Order of two Bloch levels at M in a hexagonal lattice with space group P6₃22

A particle in the infinite continuum has H = −∇² + V, with

V = 1.5 C₁ + 0.5 C₂ − 0.6 C₃
C₁ = [sin x − sin y − sin(x − y)] sin z
C₂ = cos(2x − y) + cos(x − 2y) + cos(x + y)
C₃ = [sin(2x − y) − sin(x − 2y) − sin(x + y)] cos z

The coordinates are the phases bᵢ·r of the cell's reciprocal basis, so ∇² = ∂x² + ∂x∂y + ∂y² + 1.5∂z², with energies in units of ħ²b₁²/2m. Reciprocal vectors G = (h, j, l) have integer entries, and |G|² = h² + hj + j² + 1.5l².

At Bloch vector k = (1/2, 0, 0), sector A is even under (x, y, z) → (−x, −x + y, −z) and (−x, −y, z + π). Sector B is odd under (−x, −x + y, −z) and (−x, −y, z + π). Bound their lowest levels, E_A and E_B, and Δ = E_B − E_A.

Bounds are rounded outwards (lower ones down, upper ones up), and each term in a sum's upper bound is rounded up. Percentages and bounds on Δ come from the printed numbers.

Term by term V ≥ −(1.5×3 + 0.5×3 + 0.6×3) = −7.8, and subdividing the cell proves V ≥ v = −2.51.

Sector A has symmetrized waves of kinetic energy 0.25, 0.75, 1.75, …, of which ten are needed.

function | kinetic energy t | mean square
f₁ = cos(x/2) | 0.25 | 1/2
f₂ = cos(3x/2 − y) + cos(x/2 + y) | 1.75 | 1
f₃ = sin(x/2) sin z | 1.75 | 1/4
f₄ = sin(3x/2 − y) sin z + sin(x/2 + y) sin z | 3.25 | 1/2
f₅ = sin(3x/2 − y) cos z − sin(x/2 + y) cos z | 3.25 | 1/2
f₆ = cos(3x/2 − 2y) + cos(x/2 − 2y) | 3.25 | 1
f₇ = sin(3x/2) sin z | 3.75 | 1/4
f₈ = cos(5x/2 − y) + cos(3x/2 + y) | 4.75 | 1
f₉ = sin(3x/2 − 2y) cos z + sin(x/2 − 2y) cos z | 4.75 | 1/2
f₁₀ = sin(5x/2 − y) cos z − sin(3x/2 + y) cos z | 6.25 | 1/2

C₁f₁ = (1/2) f₃ − (1/2) f₄ + (1/2) f₇
C₂f₁ = (1/2) f₂ + (1/2) f₆ + (1/2) f₈
C₃f₁ = (1/2) f₅ − (1/2) f₉ + (1/2) f₁₀
Vf₁ = 0.25 f₂ + 0.75 f₃ − 0.75 f₄ − 0.3 f₅ + 0.25 f₆ + 0.75 f₇ + 0.25 f₈ + 0.3 f₉ − 0.3 f₁₀

So f₁ has energy θ = 0.25, and squared couplings (after normalization) w₂ = 0.25²×2 = 0.125, w₃ = 0.75²/2 = 0.28125, w₄ = 0.75² = 0.5625, w₅ = 0.3² = 0.09, w₆ = 0.25²×2 = 0.125, w₇ = 0.75²/2 = 0.28125, w₈ = 0.25²×2 = 0.125, w₉ = 0.3² = 0.09 and w₁₀ = 0.3² = 0.09. Orthogonal to f₁, H ≥ t + v ≥ 0.75 − 2.51 = −1.76. By the Schur complement, any E below −1.76 with Σ w/(t + v − E) ≤ θ − E is a lower bound. At E = −1.77 the sum is 0.40625/1.01 + 0.7775/2.51 + 0.28125/3.01 + 0.215/4.01 + 0.09/5.51 ≤ 0.403 + 0.310 + 0.094 + 0.054 + 0.017 = 0.878, and θ − E = 2.02, so E_A ≥ −1.77. Temple's inequality gives nothing from f₁, since −1.76, the bound on the sector's second level, doesn't exceed θ. V averages 0 in f₃, so f₁ + u f₃ has energy (0.25 + 0.75 u + 0.875 u²)/(1 + 0.5 u²), and u = −0.45 gives E_A ≤ 0.09.

Sector B starts at t = 0.25, 1.75, 1.75, …, of which eleven are needed.

function | t | mean square
g₁ = sin(x/2) | 0.25 | 1/2
g₂ = sin(3x/2 − y) + sin(x/2 + y) | 1.75 | 1
g₃ = cos(x/2) sin z | 1.75 | 1/4
g₄ = cos(x/2 − y) sin z | 2.25 | 1/4
g₅ = cos(3x/2 − y) cos z − cos(x/2 + y) cos z | 3.25 | 1/2
g₆ = cos(3x/2 − y) sin z + cos(x/2 + y) sin z | 3.25 | 1/2
g₇ = sin(3x/2 − 2y) − sin(x/2 − 2y) | 3.25 | 1
g₈ = cos(3x/2) sin z | 3.75 | 1/4
g₉ = sin(5x/2 − y) + sin(3x/2 + y) | 4.75 | 1
g₁₀ = cos(3x/2 − 2y) cos z − cos(x/2 − 2y) cos z | 4.75 | 1/2
g₁₁ = cos(5x/2 − y) cos z − cos(3x/2 + y) cos z | 6.25 | 1/2

C₁g₁ = (1/2) g₃ − g₄ + (1/2) g₆ − (1/2) g₈
C₂g₁ = −(1/2) g₂ + (1/2) g₇ + (1/2) g₉
C₃g₁ = (1/2) g₅ + (1/2) g₁₀ − (1/2) g₁₁
Vg₁ = −0.25 g₂ + 0.75 g₃ − 1.5 g₄ − 0.3 g₅ + 0.75 g₆ + 0.25 g₇ − 0.75 g₈ + 0.25 g₉ − 0.3 g₁₀ + 0.3 g₁₁

Here θ = 0.25, and w₂ = 0.25²×2 = 0.125, w₃ = 0.75²/2 = 0.28125, w₄ = 1.5²/2 = 1.125, w₅ = 0.3² = 0.09, w₆ = 0.75² = 0.5625, w₇ = 0.25²×2 = 0.125, w₈ = 0.75²/2 = 0.28125, w₉ = 0.25²×2 = 0.125, w₁₀ = 0.3² = 0.09 and w₁₁ = 0.3² = 0.09. E must stay below 1.75 − 2.51 = −0.76. At E = −1.6 the sum is 0.40625/0.84 + 1.125/1.34 + 0.7775/2.34 + 0.28125/2.84 + 0.215/3.84 + 0.09/5.34 ≤ 0.484 + 0.840 + 0.333 + 0.100 + 0.056 + 0.017 = 1.830, and θ − E = 1.85, so E_B ≥ −1.6. Temple fails, as −0.76 ≤ θ. V averages 0.25 in g₄, so g₁ + u g₄ has energy (0.25 − 1.5 u + 1.25 u²)/(1 + 0.5 u²), and u = 0.56 gives E_B ≤ −0.17.

So far −1.69 ≤ Δ ≤ 1.6, which leaves the order open. Now let P project on a sector's n functions of least kinetic energy, listed above or not. Ritz's upper bound ignores the rest. Schur's lower bound keeps the couplings to them, but lowers V to −2.51 among them. Aronszajn's lowers W = V + 2.51 ≥ 0 to WP(PWP)⁻¹PW, and also bounds the second level, which Temple's inequality needs.

sector | n | Ritz (upper) | Schur | Aronszajn | Temple | (upper − best lower)/splitting | time
A | 1 | 0.25 | −1.77 | −1.77 | no bound | 1782% | 5 ms
A | 4 | −0.10 | −0.85 | −0.65 | no bound | 485% | 4 ms
A | 9 | −0.28 | −0.54 | −0.49 | −3.69 | 185% | 6 ms
A | 22 | −0.392 | −0.420 | −0.417 | −0.773 | 22% | 6 ms
A | 49 | −0.4101 | −0.4121 | −0.4120 | −0.4594 | 1.7% | 13 ms
A | 112 | −0.411694 | −0.411714 | −0.411713 | −0.412565 | 0.017% | 30 ms
A | 254 | −0.41171119 | −0.41171121 | −0.41171125 | −0.41171250 | 1.8×10⁻⁵% | 0.2 s
B | 1 | 0.25 | −1.60 | −1.13 | no bound | 1218% | 4 ms
B | 3 | 0.08 | −1.44 | −0.97 | no bound | 927% | 5 ms
B | 8 | −0.40 | −0.62 | −0.59 | −1.15 | 168% | 5 ms
B | 20 | −0.502 | −0.535 | −0.531 | −0.687 | 26% | 7 ms
B | 46 | −0.5230 | −0.5256 | −0.5254 | −0.5490 | 2.1% | 11 ms
B | 103 | −0.525019 | −0.525043 | −0.525042 | −0.525462 | 0.020% | 29 ms
B | 229 | −0.52503990 | −0.52503995 | −0.52503998 | −0.52504112 | 4.4×10⁻⁵% | 0.1 s

Hence −0.11332876 ≤ Δ ≤ −0.11332869, and B is lower. Among all the levels at this k (uncertified), E_A is band 2 and E_B is band 1.

First-order perturbation theory gives Δ = 0, missing the splitting. Second order gives 0.25 − 0.40625/1.5 − 0.7775/3 − 0.28125/3.5 − 0.215/4.5 − 0.09/6 ≈ −0.4231 for A, which is provably too low, by about 10% of |Δ|. For B it gives 0.25 − 0.40625/1.5 − 1.125/2 − 0.7775/3 − 0.28125/3.5 − 0.215/4.5 − 0.09/6 ≈ −0.9856, which is provably too low, by about 406% of |Δ|.

Against E_B ≈ −0.5250, at n = 8 the Ritz value, −0.4096, is 0.1154 too high and the Schur bound, −0.6122, is 0.0872 too low. The omitted part of the state has mean kinetic energy 5.3 and mean potential −0.3 (uncertified), where the bound assumes −2.51. Giving every omitted function the least of their kinetic energies, 3.75, makes the Schur bound −0.7791, which multiplies its error by 2.9. Using the floor −7.8 instead makes the Schur bound −4.2204, which multiplies its error by 42.